Hydrogen in a spherical cavity with a Robin wall: local-energy bounds

In atomic units, H = −½∇² − 1/r acts in the 3D continuum region r < 5, with ∂ψ/∂r = −0.25ψ at r = 5. Bound E, the lowest level with ℓ = 3, from both sides. Levels are counted within that sector.

Bounds are rounded outwards (lower ones down, upper ones up). Gaps come from the printed numbers.

Put r = 5x and write the radial function as r³ f(x). On 0 < x < 1,
  Hf = [−x f″ − 8f′ − 10f]/(50x).
The boundary condition is f′(1) = −(17/4)f(1). If f > 0 inside, E lies between the extremes of the local energy e = Hf/f (Barta). For e to stay finite, f needs f′(0) = −(5/4)f(0) (the cusp).

For f = a₀ + a₁x + a₂x² that means 5a₀ + 4a₁ = 0 and 17a₀ + 21a₁ + 25a₂ = 0, so f = 100 − 125x + 37x². Then e = (292 − 185x)/(2500 − 3125x + 925x²), which is least at x = 0 and greatest at x = 1, so 0.1168 ≤ E ≤ 107/300.

Degree 4 allows:
  f = 44 − 55x − 2x² + 26x³ − 9x⁴,
  f′ = −55 − 4x + 78x² − 36x³,
  f″ = −4 + 156x − 108x²,
  50x·Hf = 586x − 760x² + 136x³ + 90x⁴,
  e = (293 − 380x + 68x² + 45x³)/(1100 − 1375x − 50x² + 650x³ − 225x⁴).
Expand both polynomials in x^j(1 − x)^(4 − j):
j | numerator | denominator | ratio
0 | 293 | 1100 | 0.2664
1 | 792 | 3025 | 0.2618
2 | 686 | 2425 | 0.2829
3 | 213 | 825 | 0.2582
4 | 26 | 100 | 0.2600
The denominators are positive, so f has no other zero and e is a weighted mean of the ratios. Rows 3 and 2, rounded outwards, prove 0.2581 ≤ E ≤ 0.2829. Subdivision sharpens that to 0.2599 ≤ E ≤ 0.2694, with e least near x = 0.99.

Degree 7 does better:
  f = 652 − 815x − 26x² + 365x³ − 65x⁴ − 89x⁵ + 44x⁶ − 6x⁷,
  f′ = −815 − 52x + 1095x² − 260x³ − 445x⁴ + 264x⁵ − 42x⁶,
  f″ = −52 + 2190x − 780x² − 1780x³ + 1320x⁴ − 252x⁵,
  50x·Hf = 8618x − 10690x² − 790x³ + 5990x⁴ − 2542x⁵ + 148x⁶ + 60x⁷,
  e = (4309 − 5345x − 395x² + 2995x³ − 1271x⁴ + 74x⁵ + 30x⁶)/(16300 − 20375x − 650x² + 9125x³ − 1625x⁴ − 2225x⁵ + 1100x⁶ − 150x⁷).
Expand both polynomials in x^j(1 − x)^(7 − j):
j | numerator | denominator | ratio
0 | 4309 | 16300 | 0.264356
1 | 24818 | 93725 | 0.264796
2 | 58024 | 219400 | 0.264467
3 | 71660 | 270750 | 0.264672
4 | 50674 | 191375 | 0.264789
5 | 20595 | 77825 | 0.264632
6 | 4463 | 16875 | 0.264474
7 | 397 | 1500 | 0.264667
Rows 0 and 1, rounded outwards, prove 0.264355 ≤ E ≤ 0.264796. Subdivision sharpens that to 0.264355 ≤ E ≤ 0.264667, with e least at x = 0.

The next level in the sector is Δ ≈ 0.925 higher. Polynomials fitted to flatten e about a numerical solution's energy, checked exactly, give:
degree | lower | upper | gap/Δ | seconds
4 | 0.2630 | 0.2668 | 0.0041 | 0.007
6 | 0.26454 | 0.26471 | 1.8e-4 | 0.01
8 | 0.2646211 | 0.2646231 | 2.2e-6 | 0.01
10 | 0.264622035 | 0.264622049 | 1.5e-8 | 0.02

At E ≈ 0.2646 the eigenfunction's series begins 1 − 1.25x − 0.0406x² + 0.565x³ − 0.116x⁴ − 0.105x⁵, and f/652 begins 1 − 1.25x − 0.0399x² + 0.560x³ − 0.0997x⁴ − 0.137x⁵. The printed f of degree 7 has ⟨r⟩ ≈ 4.104, against 4.104 for the eigenfunction (both uncertified). Its bounds are 3.4e-4 Δ apart, while its mean energy agrees with E to 1e-8 Δ.

Local-energy bounds on the same level as the outer wall moves:
outer wall's r | lower | upper
3.5 | 0.63792 | 0.63793
4.5 | 0.34701 | 0.34702
5 | 0.26462 | 0.26463
6.5 | 0.12571 | 0.12572